# A lower bound from local energies: one C–N σ bond and two lone pairs of the molecule C=NC(=C)N

The molecule C₃H₆N₂ (SMILES C=NC(=C)N, with its heavy atoms numbered from the left). Bond lengths in Å: C3–N5 1.39. We keep 6 electrons in 4 atom-centred combinations of RHF/6-31G orbitals, and freeze the other 32. They are 1 = sp(C3→N5), 2 = sp(N5→C3), 3 = sp(N2), 4 = sp(N5). Only the Coulomb integrals (pp|qq) and the larger exchange integrals (pq|pq) are kept, and the mean field of the others is included in h. Off-diagonal elements of h that are smaller than 20 millihartree are dropped.

H = Σ h_pq E_pq + ½ Σ (pq|rs) (E_pq E_rs − δ_qr E_ps), where E_pq = a†_p↑ a_q↑ + a†_p↓ a_q↓. It is defined by these rounded integrals, in units of 10 millihartree, with h_pq = h_qp and (pq|rs) = (qp|rs) = (rs|pq). Any others are zero.
h11 = −240, h22 = −294, h33 = −224, h44 = −259, h12 = −54, h13 = −5, h14 = −4, h24 = −5, h34 = 2
(11|11) = 83, (11|22) = 54, (11|33) = 31, (11|44) = 40, (22|22) = 95, (22|33) = 24, (22|44) = 65, (33|33) = 74, (33|44) = 22, (44|44) = 66
(24|24) = 6

Proved bounds are rounded outwards, and the gaps between them come from the printed numbers. Means, estimates and other approximate numbers below are rounded one at a time, so a list of them can miss its exact total in the last digit, and one that shows as zero may just be small. The bounds and gains that are used to compare choices come from unrounded coefficients, so a proof with rounded ones can differ from them. Choices that are combined are tuned again together, so their gains do not simply add.

The aim is to bound the lowest energy E with three up and three down electrons from below, using only a guess at the sizes of the ground state's amplitudes.

## A trial state

For an upper bound use a Gutzwiller state ψ. Start from the determinant with these molecular orbitals, given as unnormalized combinations of orbitals 1 to 4:
two electrons in each of (39, 50, 0, 0), (2, −1, 50, 0) and (0, 0, 0, 1)
Expand it in occupations of the original orbitals, and multiply each term by g_p for every doubly occupied p, with g = (0.95, 0.75, 1, 1).
Let z1 be the number of electrons in orbital 1 minus one, m1 its up electrons minus its down electrons, and so on. Summing exactly over the determinants of ψ gives, after rounding,
⟨z⟩ ≈ (−0.11, 0.11, 1.00, 1.00)
⟨z²⟩ ≈ (0.42, 0.42, 1.00, 1.00)
The off-diagonal elements of h contribute −106.299 to its energy and the rest of H −890.955, both rounded up, so E ≤ −997.25.

## One square for each pair of determinants

Choose any positive number u_I for each determinant I. If H connects I and J by the element t, take the vector v = u_J |I⟩ ± u_I |J⟩, with the sign of t. The nonnegative operator |t| v v†/(u_I u_J) has that same element, and has |t| u_J/u_I and |t| u_I/u_J on its diagonal. Subtracting one of these for every such pair leaves a diagonal operator, with the values
e_I = H_II − Σ_J |H_IJ| u_J/u_I, summed over J ≠ I.
So E is at least the lowest of these local energies, which is Barta's inequality. The off-diagonal elements of H are the h_pq, for an electron that moves between p and q, and the exchange integrals (pq|pq), for two opposite spins that change places or a pair that moves. Measure the local energies from −904, the lowest H_II, and write a determinant by what each orbital holds.

Taking every u = 1 gives Gershgorin's bound.

The lowest local energies are those of these determinants, and of any with the same sum:
|↑↓22⟩: 0 − 2·54 − 2·5 − 4 = −122
|0222⟩: 17 − 2·54 − 2·5 − 2·4 = −109
|2022⟩: 53 − 2·54 − 2·5 − 6 = −71
So E ≥ −904 − 122 = −1026. The mean local energy, weighted by u², is about −18.63.
That mean is the energy of u itself when the signs are ignored, so no choice of u can give a bound above it.

## Improving the guess

Raising u for a determinant raises its own local energy and lowers its neighbours'. So u should grow where the local energy is lowest. Take u to be a product of factors g^f, like a Jastrow factor, where each f is a simple function of the occupations. These are the families to try:
- each orbital's charge: z1, z2, z3, z4
- Gutzwiller factors: z1², z2², z3², z4²
- spins across the strong hops: m1 m2
- charges across the strong hops: z1 z2
- both ends of a strong hop charged: z1² z2²
- other pairs of charges: z1 z3, z1 z4, z2 z3, z2 z4
- other coupled spins: m1 m3, m1 m4, m2 m4, m3 m4
A family is promising if it accounts for much of the variation in the local energy. So each round shows the share of its variance, weighted by u², that a least-squares fit gains from the family. But the bound depends only on the lowest local energies, so a family helps only if it tells those determinants from their neighbours. The last column is the lowest local energy with that family added, when all the g are tuned to make it highest (computed, not proved). We take the best by that column, for up to four rounds. After each choice we tune the g with a preference for values near 1, round them, and then adjust them in steps of 0.01 to raise the bound. That preference, as well as the rounding, can leave the bound below the value in the table.

## Round 1

| family | share of the variance | lowest local energy |
| --- | --- | --- |
| each orbital's charge | 94% | −110.4 |
| Gutzwiller factors | 47% | −102.9 |
| spins across the strong hops | 27% | −115.3 |
| charges across the strong hops | 61% | −116.2 |
| both ends of a strong hop charged | 23% | −116.2 |
| other pairs of charges | 14% | −110.9 |
| other coupled spins | 20% | −114.6 |

Take Gutzwiller factors. Tuning, rounding and adjusting the g gives
u = 0.95^(z1²) · 0.98^(z2²) · 5.85^(z3²) · 4.75^(z4²)

The lowest local energies are those of these determinants, and of any with the same sum, where the ratios are shown rounded:
|↑↓22⟩: 0 − 108·0.9310 − 5·0.2063 − 5·0.1624 − 4·0.2000 ≈ −103.19
|↑22↓⟩: 12 − 54·0.9694 − 8·4.5125 − 5·4.8469 − 2·0.8120 − 5·0.1624 ≈ −103.12
|22↑↓⟩: 83 − 4·27.7875 − 5·6.1579 − 5·4.8469 − 4·5.0000 ≈ −103.17
So E ≥ −904 − 103.2 = −1007.2. The mean local energy, weighted by u², is about −27.96.

## Round 2

| family | share of the variance | lowest local energy |
| --- | --- | --- |
| each orbital's charge | 70% | −94.7 |
| spins across the strong hops | 0% | −102.1 |
| charges across the strong hops | 60% | −102.8 |
| both ends of a strong hop charged | 0% | −102.1 |
| other pairs of charges | 10% | −95.4 |
| other coupled spins | 0% | −102.0 |

Take each orbital's charge. Tuning, rounding and adjusting the g gives
u = 0.88^(z1²) · 0.98^(z2²) · 2.45^(z3²) · 1.54^(z4²) · 0.42^(z1) · 0.48^(z2) · 2.45^(z3) · 2.06^(z4)

The lowest local energies are those of these determinants, and of any with the same sum, where the ratios are shown rounded:
|↑↓22⟩: 0 − 54·0.99 − 54·0.75 − 5·0.15 − 4·0.12 − 5·0.06 ≈ −95.49
|2↑2↓⟩: 49 − 54·1.2727 − 4·8.5833 − 5·6.4770 − 6·1.0000 − 5·0.3517 − 2·0.5285 ≈ −95.26
|2↑↓2⟩: 59 − 5·16.24053 − 54·1.27273 − 2·1.89210 − 5·0.14828 ≈ −95.46
So E ≥ −904 − 95.49 = −999.49. The mean local energy, weighted by u², is about −94.48.

## Round 3

| family | share of the variance | lowest local energy |
| --- | --- | --- |
| spins across the strong hops | 0% | −94.7 |
| charges across the strong hops | 0% | −94.7 |
| both ends of a strong hop charged | 0% | −94.7 |
| other pairs of charges | 6% | −94.6 |
| other coupled spins | 6% | −94.6 |

None of these beats the previous table's best by more than 2 millihartree, so stop.

## Where the slack is

The bound is about 2.24 below the upper bound. In ψ the squares account for 1.38 of that, and local energies above the lowest for 0.86. A perfect u would make all the local energies equal, and give about −998.58 (computed, not proved), which is the lowest energy if every off-diagonal element of H is made negative. The rest of the way to E is the price of ignoring the signs, which can't all be favourable around every loop of moves.

## Result

So −999.49 ≤ E ≤ −997.25 is proved for this Hamiltonian. The window is 2.24 wide (about 22 millihartree). Diagonalizing in floating point gives E ≈ −997.31, which isn't part of the proof.

# The same method for 6 electrons in 5 orbitals of 2-azabutadiene

2-azabutadiene (C₃H₅N, SMILES C=CN=C, with its heavy atoms numbered from the left). Bond lengths in Å: C1–C2 1.33; N–C4 1.25. We keep 6 electrons in 5 atom-centred combinations of RHF/6-31G orbitals, and freeze the other 24. They are 1 = sp(N), 2 = p(N), 3 = p(C4), 4 = p(C1), 5 = p(C2). Only the Coulomb integrals (pp|qq) and the larger exchange integrals (pq|pq) are kept, and the mean field of the others is included in h. Off-diagonal elements of h that are smaller than 30 millihartree are dropped.

H = Σ h_pq E_pq + ½ Σ (pq|rs) (E_pq E_rs − δ_qr E_ps), where E_pq = a†_p↑ a_q↑ + a†_p↓ a_q↓. It is defined by these rounded integrals, in units of 10 millihartree, with h_pq = h_qp and (pq|rs) = (qp|rs) = (rs|pq). Any others are zero.
h11 = −270, h22 = −261, h33 = −176, h44 = −149, h55 = −188, h15 = 9, h23 = −17, h25 = −9, h45 = −15
(11|11) = 76, (11|22) = 65, (11|33) = 32, (11|44) = 19, (11|55) = 31, (22|22) = 74, (22|33) = 35, (22|44) = 21, (22|55) = 33, (33|33) = 61, (33|44) = 17, (33|55) = 22, (44|44) = 60, (44|55) = 33, (55|55) = 63
(12|12) = 7

The aim is to bound the lowest energy E with three up and three down electrons from below, using only a guess at the sizes of the ground state's amplitudes.

## A trial state

For an upper bound use a Gutzwiller state ψ. Start from the determinant with these molecular orbitals, given as unnormalized combinations of orbitals 1 to 5:
two electrons in each of (25, 0, 0, 2, −2), (0, 42, 50, −3, 6) and (−1, 3, −4, 50, 31)
Expand it in occupations of the original orbitals, and multiply each term by g_p for every doubly occupied p, with g = (0.7, 0.85, 0.5, 0.45, 0.9).
Summing exactly over the determinants of ψ gives, after rounding,
⟨z⟩ ≈ (0.97, 0.05, −0.05, 0.09, −0.05)
⟨z²⟩ ≈ (0.97, 0.31, 0.30, 0.30, 0.32)
The off-diagonal elements of h contribute −63.439 to its energy and the rest of H −770.414, both rounded up, so E ≤ −833.85.

## One square for each pair of determinants

The off-diagonal elements of H are the h_pq, for an electron that moves between p and q, and the exchange integrals (pq|pq), for two opposite spins that change places or a pair that moves. Measure the local energies from −790, the lowest H_II, and write a determinant by what each orbital holds.

Taking every u = 1 gives Gershgorin's bound.

The lowest local energies are those of these determinants, and of any with the same sum:
|2↑↓↑↓⟩: 0 − 2·17 − 2·15 − 3·9 = −91
|2↑↓↓↑⟩: 0 − 2·17 − 2·15 − 9 = −73
|2↑↓20⟩: 25 − 2·17 − 2·15 − 3·9 = −66
So E ≥ −790 − 91 = −881. The mean local energy, weighted by u², is about −2.72.

## Improving the guess

Take u to be a product of factors g^f, like a Jastrow factor, where each f is a simple function of the occupations. These are the families to try:
- each orbital's charge: z1, z2, z3, z4, z5
- Gutzwiller factors: z1², z2², z3², z4², z5²
- spins across the strong hops: m1 m5, m2 m3, m2 m5, m4 m5
- charges across the strong hops: z1 z5, z2 z3, z2 z5, z4 z5
- both ends of a strong hop charged: z1² z5², z2² z3², z2² z5², z4² z5²
- other pairs of charges: z1 z2, z1 z3, z1 z4, z2 z4, z3 z5
- other coupled spins: m1 m2
The last column is the lowest local energy with that family added, when all the g are tuned to make it highest (computed, not proved).

## Round 1

| family | share of the variance | lowest local energy |
| --- | --- | --- |
| each orbital's charge | 47% | −84.7 |
| Gutzwiller factors | 31% | −66.5 |
| spins across the strong hops | 16% | −64.6 |
| charges across the strong hops | 27% | −74.7 |
| both ends of a strong hop charged | 15% | −71.2 |
| other pairs of charges | 37% | −91.0 |
| other coupled spins | 1% | −86.2 |

Take spins across the strong hops. Tuning, rounding and adjusting the g gives
u = 1.51^(m1 m5) · 0.87^(m2 m3) · 0.91^(m2 m5) · 0.75^(m4 m5)

The lowest local energies are those of these determinants, and of any with the same sum, where the ratios are shown rounded:
|2↑↓↓↑⟩: 0 − 34·0.9560 − 39·0.8242 ≈ −64.65
|↑2↓↑↓⟩: 14 − 48·1.1325 − 17·0.9100 − 9·0.9853 ≈ −64.70
|22020⟩: 46 − 30·1.3333 − 34·1.1494 − 18·1.0989 − 18·0.6623 ≈ −64.78
So E ≥ −790 − 64.79 = −854.79. The mean local energy, weighted by u², is about −6.17.

## Round 2

| family | share of the variance | lowest local energy |
| --- | --- | --- |
| each orbital's charge | 43% | −55.3 |
| Gutzwiller factors | 13% | −57.6 |
| charges across the strong hops | 37% | −54.8 |
| both ends of a strong hop charged | 7% | −55.9 |
| other pairs of charges | 33% | −53.7 |
| other coupled spins | 0% | −64.2 |

Take other pairs of charges. Tuning, rounding and adjusting the g gives
u = 1.05^(m1 m5) · 0.67^(m2 m3) · 0.93^(m2 m5) · 0.68^(m4 m5) · 1.28^(z1 z2) · 1.25^(z1 z3) · 1.21^(z1 z4) · 1.13^(z2 z4) · 1.04^(z3 z5)

The lowest local energies are those of these determinants, and of any with the same sum, where the ratios are shown rounded:
|2↑↓↑↓⟩: 0 − 15·0.7652 − 17·0.6381 − 17·0.6085 − 15·0.5226 − 9·0.6324 − 9·0.5423 − 9·0.3310 ≈ −54.06
|202↑↓⟩: 37 − 17·1.6434 − 17·1.4214 − 15·0.7001 − 15·0.6604 − 9·0.8369 − 9·0.7242 − 7·0.6400 ≈ −54.04
|22002⟩: 67 − 30·2.091 − 34·1.713 ≈ −53.97
So E ≥ −790 − 54.07 = −844.07. The mean local energy, weighted by u², is about −18.84.

## Round 3

| family | share of the variance | lowest local energy |
| --- | --- | --- |
| each orbital's charge | 34% | −48.4 |
| Gutzwiller factors | 11% | −50.2 |
| charges across the strong hops | 39% | −50.3 |
| both ends of a strong hop charged | 2% | −50.5 |
| other coupled spins | 3% | −53.7 |

Take each orbital's charge. Tuning, rounding and adjusting the g gives
u = 0.93^(m1 m5) · 0.66^(m2 m3) · 0.92^(m2 m5) · 0.68^(m4 m5) · 0.77^(z1 z2) · 1.34^(z1 z4) · 1.02^(z2 z4) · 1.16^(z3 z5) · 2.45^(z1) · 1.13^(z2) · 0.82^(z3) · 0.6^(z4) · 0.74^(z5)

The lowest local energies are those of these determinants, and of any with the same sum, where the ratios are shown rounded:
|2↑↓↑↓⟩: 0 − 17·0.6443 − 15·0.6797 − 17·0.5722 − 15·0.5758 − 9·0.4855 − 9·0.3512 − 9·0.1890 ≈ −48.74
|2↑↓↓↑⟩: 0 − 17·0.7612 − 15·0.8031 − 17·0.6761 − 15·0.6803 − 9·0.2232 ≈ −48.69
|↑↑↓↓2⟩: 41 − 9·4.479 − 15·0.948 − 17·0.784 − 9·1.378 − 17·0.556 ≈ −48.71
So E ≥ −790 − 48.75 = −838.75. The mean local energy, weighted by u², is about −34.13.

## Round 4

| family | share of the variance | lowest local energy |
| --- | --- | --- |
| Gutzwiller factors | 4% | −48.1 |
| charges across the strong hops | 27% | −46.8 |
| both ends of a strong hop charged | 2% | −46.4 |
| other coupled spins | 0% | −48.3 |

Take both ends of a strong hop charged. Tuning, rounding and adjusting the g gives
u = 0.91^(m1 m5) · 0.54^(m2 m3) · 0.95^(m2 m5) · 0.61^(m4 m5) · 0.85^(z1 z2) · 1.04^(z1 z3) · 1.39^(z1 z4) · 1.1^(z2 z4) · 1.05^(z3 z5) · 2.2^(z1) · 1.1^(z2) · 0.84^(z3) · 0.63^(z4) · 0.78^(z5) · 0.77^(z1² z5²) · 1.21^(z2² z3²) · 1.01^(z2² z5²) · 1.42^(z4² z5²)

The lowest local energies are those of these determinants, and of any with the same sum, where the ratios are shown rounded:
|2↑↓↓↑⟩: 0 − 17·0.736 − 15·0.788 − 17·0.643 − 15·0.625 − 9·0.228 ≈ −46.69
|22↑↓0⟩: 30 − 9·3.43 − 15·1.04 − 17·0.88 − 9·0.97 − 9·0.37 − 9·0.36 ≈ −46.73
|20↑↓2⟩: 41 − 9·4.9256 − 15·1.3124 − 17·1.0092 − 9·0.5344 − 7·0.2500 ≈ −46.73
So E ≥ −790 − 46.74 = −836.74. The mean local energy, weighted by u², is about −36.28.

## Where the slack is

The bound is about 2.89 below the upper bound. In ψ the squares account for 1.77 of that, and local energies above the lowest for 1.12. A perfect u would make all the local energies equal, and give about −834.16 (computed, not proved), which is the lowest energy if every off-diagonal element of H is made negative. The rest of the way to E is the price of ignoring the signs, which can't all be favourable around every loop of moves.

## Result

So −836.74 ≤ E ≤ −833.85 is proved for this Hamiltonian. The window is 2.89 wide (about 29 millihartree). Diagonalizing in floating point gives E ≈ −834.08, which isn't part of the proof.